²²Ne in the d5/2–s1/2–d3/2 shell model with a Gaussian force

²²Ne is modelled as two protons and four neutrons outside an inert ¹⁶O core, in the finite basis of the orbits 0d5/2, 1s1/2 and 0d3/2 at ε = 0, 0.9 and 5.1 MeV. They interact only through the force v exp(−r₁₂²/b²), for oscillator orbitals of length b, with v = −36, −24, 0 and 0 MeV in triplet-even, singlet-even, triplet-odd and singlet-odd states. Bound the ground-state energy E, the lowest of 4,206 levels.

Bounds are rounded outwards (lower ones down, upper ones up). Gaps come from the printed numbers, and each set of other percentages is rounded to sum to 100%, counting any unlisted rest.

Diagonal elements of the interaction V, in MeV:
d5/2–d5/2, J = 0…5: −1.98, −1.74, −0.71, −1.44, −0.38, −2.82
d5/2–s1/2, J = 2, 3: −1.11, −2.78 (T = 0) and −1.11, 0 (T = 1)
d5/2–d3/2, J = 1…4: −3.80, −2.22, −1.25, −2.82 (T = 0) and 0, −0.36, 0, −1.51 (T = 1)
s1/2–s1/2, J = 0, 1: −1.95, −2.93
s1/2–d3/2, J = 1, 2: −2.78, −1.67 (T = 0) and 0, −0.74 (T = 1)
d3/2–d3/2, J = 0…3: −1.32, −1.64, −0.42, −2.36
Between J = 0 pairs in d5/2, s1/2, d3/2, V ≈ [−1.98, −0.64, −1.62; −0.64, −1.95, −0.52; −1.62, −0.52, −1.32].

Average over all determinants of protons (d5/2)², neutrons (d5/2)⁴. Pair counts times means of the unrounded V, isospin 0 then 1, are (14/3)·(−2.207) + (31/3)·(−0.595) for d5/2–d5/2. With Σε = 0, this centroid gives E ≤ −16.44.

H is the sum over 15 pairs of V + (ε₁ + ε₂)/5, whose lowest eigenvalues, with their (J, T), are at least −4.876 (1, 0), −3.571 (3, 0), −3.159 (0, 1) and −2.981 (2, 0). So E ≥ 15·(−4.876) ≥ −73.14. By Yang's bound one pair state holds at most 6·20/(2·24) = 5/2 pairs, so filling the multiplets gives E ≥ (15/2)·(−4.876) + (15/2)·(−3.571) ≥ −63.36.

Minimizing ⟨H⟩ over two-body density matrices that obey necessary conditions gives a lower bound. Coupled to good angular momentum, the matrix has 63 entries, with ⟨T²⟩ ≥ 2. D, Q and G require ⟨O†O⟩ ≥ 0 for O = aa, a†a† and a†a, and T1 and T2 require ⟨O†O + OO†⟩ ≥ 0 for a†a†a† and a†a†a, in blocks labelled by the rank and isospin of O. Where a row's optimum clearly violates a block not yet imposed, one is named. The last row gives up isospin averaging, to fix exactly Z = 2 valence protons.
conditions | blocks, largest size | E ≥ | gap | violated eigenvalue | time
D | 10, 5 | −55.96 | 338% | G(2, 0): −1.1 | 30 ms
DQ | 20, 5 | −55.96 | 338% | G(2, 0): −1.1 | 40 ms
DG | 22, 8 | −29.86 | 49% | T2(5/2, 1/2): −0.12 | 70 ms
DQG | 32, 8 | −29.86 | 49% | T2(5/2, 1/2): −0.12 | 80 ms
+T1 | 45, 22 | −29.86 | 49% | T2(5/2, 1/2): −0.12 | 0.2 s
+T2 | 60, 66 | −27.64 | 24% | – | 0.8 s
+sharp Z | 64, 130 | −25.99 | 5.9% | – | 14 s
From above, Hartree–Fock (0.1 s) gives −23.15 and diagonalization (4,206 states, 0.2 s) gives −25.46. So −25.99 ≤ E ≤ −25.46 MeV, with the lower bound from the +sharp Z row, whose own certificate isn't printed. Gaps to that upper bound are shares of 9.02 MeV, the trial state's gain below the centroid.

In the trial state, the DQG certificate's squares make up its gap of 4.40 MeV (G 75%, D 25%). Of its 12 G blocks, these matter most. Listed, from unrounded values, are the lowest eigenvalue at the DQ optimum, the MeV lost if the block is dropped, its squares' value in the trial state, and the main transitions in its leading square.
block | eigenvalue | loss | value | transitions
(1, 0) | −1.06 | 5.5 | 0.13 | 56% d3/2→d5/2, 16% d3/2→d3/2, 14% s1/2→s1/2
(3, 0) | −0.99 | 0.83 | 0.62 | 39% d3/2→d5/2, 28% d5/2→s1/2, 17% s1/2→d5/2
(2, 0) | −1.13 | 0.77 | 0.38 | 69% d3/2→s1/2, 11% d3/2→d5/2, 8% s1/2→d3/2
(1, 1) | −0.22 | 0.73 | 1.24 | 51% d3/2→d5/2, 17% d5/2→d5/2, 14% s1/2→s1/2
(2, 1) | −0.15 | 0.63 | 0.91 | 37% d3/2→s1/2, 19% s1/2→d5/2, 16% d3/2→d5/2

The orbits' occupations (uncertified), and the number of pairs in the fullest J = 0 isotriplet, with I the total spin:
optimum | d5/2 | s1/2 | d3/2 | pairs | ⟨I²⟩
DQ | 3.56 | 1.29 | 1.15 | 10.00 | −135.7
DQG | 3.79 | 1.50 | 0.71 | 1.46 | 0.3
+T1 | 3.79 | 1.50 | 0.71 | 1.46 | 0.3
+T2 | 4.01 | 1.50 | 0.48 | 1.51 | 0.4
Hartree–Fock | 4.46 | 1.22 | 0.33 | 0.89 | 16.9
diagonalization | 4.37 | 1.27 | 0.37 | 1.76 | 0

Neighbouring nuclei, with the same H, have these two lower bounds and upper bound:
nucleus | DQG | +T2, proton number fixed exactly | E ≤
²⁰Ne | −17.35 | −16.88 | −16.71
²¹Ne | −23.75 | −21.43 | −19.88
²²Ne | −29.86 | −25.99 | −25.46
²³Ne | −35.89 | −30.37 | −28.70
²⁴Ne | −41.97 | −34.72 | −34.17
Removing a neutron from ²²Ne changes E by 4.03 to 6.11 MeV. E(²¹Ne) + E(²³Ne) − 2E(²²Ne) is between −0.88 and 3.40, which leaves its sign open.